Testing a local energy with a kink for a quartic-plus-sextic potential on the line

(a) A particle on the line has H = −d²/dx² + V with V = x⁶ + 2x⁴ (ħ²/2m = 1). E₀ is its lowest energy. It is claimed that ξ = exp(|x|/4 − 4x²/5 − |x|³/5) has Hξ/ξ ≥ C = 123/80 for x ≠ 0, and hence that E₀ ≥ C. Check the argument and its conclusion.
(b) As in (a), with V = x⁶ + 4x⁴, ξ = exp(|x|/4 − x² − 5|x|³/24) and C = 29/16.

Bounds are rounded outwards (lower ones down, upper ones up). Gaps and percentages come from the rounded numbers as printed.

(a) The ground state has no node, so work among even states. By symmetry all formulas are written for x > 0.

With W = −ξ′/ξ = 3x²/5 + 8x/5 − 1/4 and U = V + W′ − W²,
  W′ = 6x/5 + 8/5 and W² = 9x⁴/25 + 48x³/25 + 113x²/50 − 4x/5 + 1/16
  U = x⁶ + 41x⁴/25 − 48x³/25 − 113x²/50 + 2x + 123/80
  U − 123/80 = x⁶ + 41x⁴/25 − 48x³/25 − 113x²/50 + 2x = x(x − 3/4)²(x³ + 3x²/2 + 1331x/400 + 91/400) + 2x(x − 19/20)² + 61x²/6400 + 429x/6400 ≥ 0
so the premise is right. But W jumps from 1/4 to −1/4 at the origin, which adds −(1/2)δ(x) to U. The argument proves only H + (1/2)δ(x) ≥ 123/80.

Take ψ = (1 + 7x²/6)φ with φ = e^(−7x²/4), so that ψ′/φ = −49x³/12 − 7x/6. Averaging over the normalized φ², ⟨xⁿ⁺²⟩/⟨xⁿ⟩ = (n + 1)/7, so ⟨x²⟩ = 1/7, ⟨x⁴⟩ = 3/49, ⟨x⁶⟩ = 15/343, ⟨x⁸⟩ = 15/343 and ⟨x¹⁰⟩ = 135/2401. Then
  norm = ⟨49x⁴/36 + 7x²/3 + 1⟩ = 1/12 + 1/3 + 1 = 17/12
  kinetic = ⟨2401x⁶/144 + 343x⁴/36 + 49x²/36⟩ = 35/48 + 7/12 + 7/36 = 217/144
  potential = ⟨49x¹⁰/36 + 91x⁸/18 + 17x⁶/3 + 2x⁴⟩ = 15/196 + 65/294 + 85/343 + 6/49 = 2749/4116
and E₀ ≤ (217/144 + 2749/4116)/(17/12) < 1.5352. That is less than C, so the conclusion is false.

A valid lower bound. For real W(x), integrating ‖ψ′ + Wψ‖² by parts gives H = A†A + U, with A = d/dx + W and U = V + W′ − W² (W(0) = 0 leaves no boundary term). As A†A ≥ 0, E₀ ≥ inf U, and a number lies under U if the difference can be written with no negative term. With W = bx³ + ax, U = (1 − b²)x⁶ + (2 − 2ab)x⁴ + (3b − a²)x² + a, and inf U is largest near a = 1.51 and b = 0.818. For W = 41x³/50 + 151x/100,
  W′ = 123x²/50 + 151/100 and W² = 1681x⁶/2500 + 6191x⁴/2500 + 22801x²/10000
  U = 819x⁶/2500 − 1191x⁴/2500 + 1799x²/10000 + 151/100
  U − 151/100 = 819x⁶/2500 − 1191x⁴/2500 + 1799x²/10000 = (819/2500)x²(x² − 397/546)² + 61x²/9100 ≥ 0
so E₀ ≥ 151/100 = 1.51.

So 1.5100 ≤ E₀ ≤ 1.5352, a gap of 1.6% of the zero-point energy. Numerically (uncertified) E₀ ≈ 1.52906. On the same scale the lower bound misses it by 1.2%, and the upper by 0.40%. C = 1.5375 lies above the numerical E₀ by 0.55% of that scale.

(b) With W = −ξ′/ξ = 5x²/8 + 2x − 1/4 and U = V + W′ − W²,
  W′ = 5x/4 + 2 and W² = 25x⁴/64 + 5x³/2 + 59x²/16 − x + 1/16
  U = x⁶ + 231x⁴/64 − 5x³/2 − 59x²/16 + 9x/4 + 31/16
  U − 29/16 = (x − 3/4)²(x⁴ + 3x³/2 + 143x²/27 + 124x/27 + 2/9) + x⁴/1728 + 7x³/864 ≥ 0
so the premise is right. But W jumps from 1/4 to −1/4 at the origin, which adds −(1/2)δ(x) to U. The argument proves only H + (1/2)δ(x) ≥ 29/16.

Take ψ = (1 + 4x²/3)φ with φ = e^(−2x²), so that ψ′/φ = −16x³/3 − 4x/3. Averaging over the normalized φ², ⟨xⁿ⁺²⟩/⟨xⁿ⟩ = (n + 1)/8, so ⟨x²⟩ = 1/8, ⟨x⁴⟩ = 3/64, ⟨x⁶⟩ = 15/512, ⟨x⁸⟩ = 105/4096 and ⟨x¹⁰⟩ = 945/32768. Then
  norm = ⟨16x⁴/9 + 8x²/3 + 1⟩ = 1/12 + 1/3 + 1 = 17/12
  kinetic = ⟨256x⁶/9 + 128x⁴/9 + 16x²/9⟩ = 5/6 + 2/3 + 2/9 = 31/18
  potential = ⟨16x¹⁰/9 + 88x⁸/9 + 35x⁶/3 + 4x⁴⟩ = 105/2048 + 385/1536 + 175/512 + 3/16 = 5107/6144
and E₀ ≤ (31/18 + 5107/6144)/(17/12) = 47065/26112 < 1.8025. That is less than C, so the conclusion is false.

A valid lower bound. With W = bx³ + ax, U = (1 − b²)x⁶ + (4 − 2ab)x⁴ + (3b − a²)x² + a, and inf U is largest near a = 1.79 and b = 1.00. For W = x³ + 9x/5,
  W′ = 3x² + 9/5 and W² = x⁶ + 18x⁴/5 + 81x²/25
  U = 2x⁴/5 − 6x²/25 + 9/5
  U − 441/250 = 2x⁴/5 − 6x²/25 + 9/250 = (2/5)(x² − 3/10)² ≥ 0
so E₀ ≥ 441/250 = 1.764.

So 1.7640 ≤ E₀ ≤ 1.8025, a gap of 2.1% of the zero-point energy. Numerically (uncertified) E₀ ≈ 1.79671. On the same scale the lower bound misses it by 1.8%, and the upper by 0.32%. C = 1.8125 lies above the numerical E₀ by 0.88% of that scale.